Sharing the kinetic energy among the terms of the potential 0.5 ln r + r⁴

In the continuum in three dimensions, H = −∇² + V(r) (ħ = 1, mass ½), with V(r) = 0.5 ln r + r⁴. Bound the lowest level E for ℓ = 0, ℓ = 4 and ℓ = 6 by splitting H into two one-term problems. Errors, in brackets, are relative to the kinetic energy.

Bounds are rounded outwards (lower ones down, upper ones up), and the scaled levels ε are rounded down. Errors come from the printed numbers.

Give each term a share x of T = −∇². The lowest level of a sum is at least the sum of the lowest levels, which by scaling are 0.5[ε − ½ ln(0.5/x)] for 0.5 ln r and x^(2/3) ε for r⁴. Each ε is the level for coefficients of unit size. It depends on λ, where the centrifugal term is (λ² − ¼)/r². Validated node counts bound ε from below. The best shares make ⟨T⟩ equal in the pieces' own ground states. Next, λ²/r² can have its own shares y, so that a piece's kinetic part is proportional to x(−d²/dr² − 1/(4r²)) + yλ²/r², and its own λ is λ√(y/x). The best y make the pieces agree on ⟨1/r²⟩ too. Moments are uncertified, as is a piece's slack, which is its energy in the true state minus its lowest level. Errors are measured from the middle of the true level's interval.

For ℓ = 0, λ = 0.5, and the true level has 3.68530 < E < 3.68531, ⟨T⟩ ≈ 2.62 and ⟨1/r²⟩ ≈ 3.26. With ε = 1.04433 and 3.79967, equal shares give 0.522 + 2.394, or E ≥ 2.91 (30%), and ⟨T⟩ ≈ 0.500 and 3.19. Shares 0.0954 and 0.9046 give 0.1080 + 3.5540, or E ≥ 3.662 (0.89%), with ⟨T⟩ ≈ 2.62 and 2.62, and ⟨1/r²⟩ ≈ 4.26 and 3.16. With both kinds of share:
term | x | y | own λ | ε | level | ⟨1/r²⟩ | share of slack
0.5 ln r | 0.068 | 0.156 | 0.75732 | 1.23455 | 0.1185 | 3.27 | 93%
r⁴ | 0.932 | 0.844 | 0.47581 | 3.72587 | 3.5550 | 3.27 | 7%
This sums to E ≥ 3.673 (0.47%), so y removes 47% of the error. The radial function exp(−½(r/b)²) has ⟨H⟩ ≈ 1.5/b² + 0.00912249 + 0.5 ln b + 3.75b⁴. At b = 0.752 that is 2.6525 − 0.1334 + 1.1992, so E ≤ 3.719 (1.3%). The radial function exp(−½(r/b)^2.3) has ⟨H⟩ ≈ 1.874426/b² − 0.035711 + 0.5 ln b + 2.32226b⁴. At b = 0.845 that is 2.62515 − 0.11992 + 1.18396, so E ≤ 3.6892 (0.15%).

For ℓ = 4, λ = 4.5, and the true level has 19.495741 < E < 19.495742, ⟨T⟩ ≈ 13.0 and ⟨1/r²⟩ ≈ 0.506. With ε = 2.49711 and 19.3012, equal shares give 1.25 + 12.16, or E ≥ 13.4 (47%), and ⟨T⟩ ≈ 0.500 and 16.2. Shares 0.0193 and 0.9807 give 0.43493 + 19.05205, or E ≥ 19.4869 (0.068%), with ⟨T⟩ ≈ 13.0 and 13.0, and ⟨1/r²⟩ ≈ 0.552 and 0.505. With both kinds of share:
term | x | y | own λ | ε | level | ⟨1/r²⟩
0.5 ln r | 0.0079 | 0.0223 | 7.5605 | 2.95912 | 0.442624 | 0.506
r⁴ | 0.9921 | 0.9777 | 4.4672 | 19.1534 | 19.052392 | 0.506
This sums to E ≥ 19.49501 (0.0056%), so y removes 92% of the error. The radial function r⁴ exp(−½(r/b)^2.4) has ⟨H⟩ ≈ 8.680035/b² + 0.293622 + 0.5 ln b + 14.14372b⁴. At b = 0.819 that is 12.94058 + 0.19379 + 6.36355, so E ≤ 19.4980 (0.017%).

For ℓ = 6, λ = 6.5, and the true level has 29.070042 < E < 29.070043, ⟨T⟩ ≈ 19.3 and ⟨1/r²⟩ ≈ 0.385. With ε = 2.82191 and 28.8151, equal shares give 1.41 + 18.15, or E ≥ 19.5 (50%), and ⟨T⟩ ≈ 0.500 and 24.2. Shares 0.013 and 0.987 give 0.49854 + 28.56482, or E ≥ 29.0633 (0.035%), with ⟨T⟩ ≈ 19.2 and 19.3, and ⟨1/r²⟩ ≈ 0.410 and 0.385. With both kinds of share:
term | x | y | own λ | ε | level | ⟨1/r²⟩
0.5 ln r | 0.005 | 0.0144 | 11.031 | 3.3095 | 0.503457 | 0.386
r⁴ | 0.995 | 0.9856 | 6.4692 | 28.6618 | 28.566181 | 0.385
This sums to E ≥ 29.06963 (0.0021%), so y removes 94% of the error. The radial function r⁶ exp(−½(r/b)^2.4) has ⟨H⟩ ≈ 12.39968/b² + 0.364678 + 0.5 ln b + 23.058887b⁴. At b = 0.802 that is 19.27799 + 0.25435 + 9.53972, so E ≤ 29.0721 (0.011%).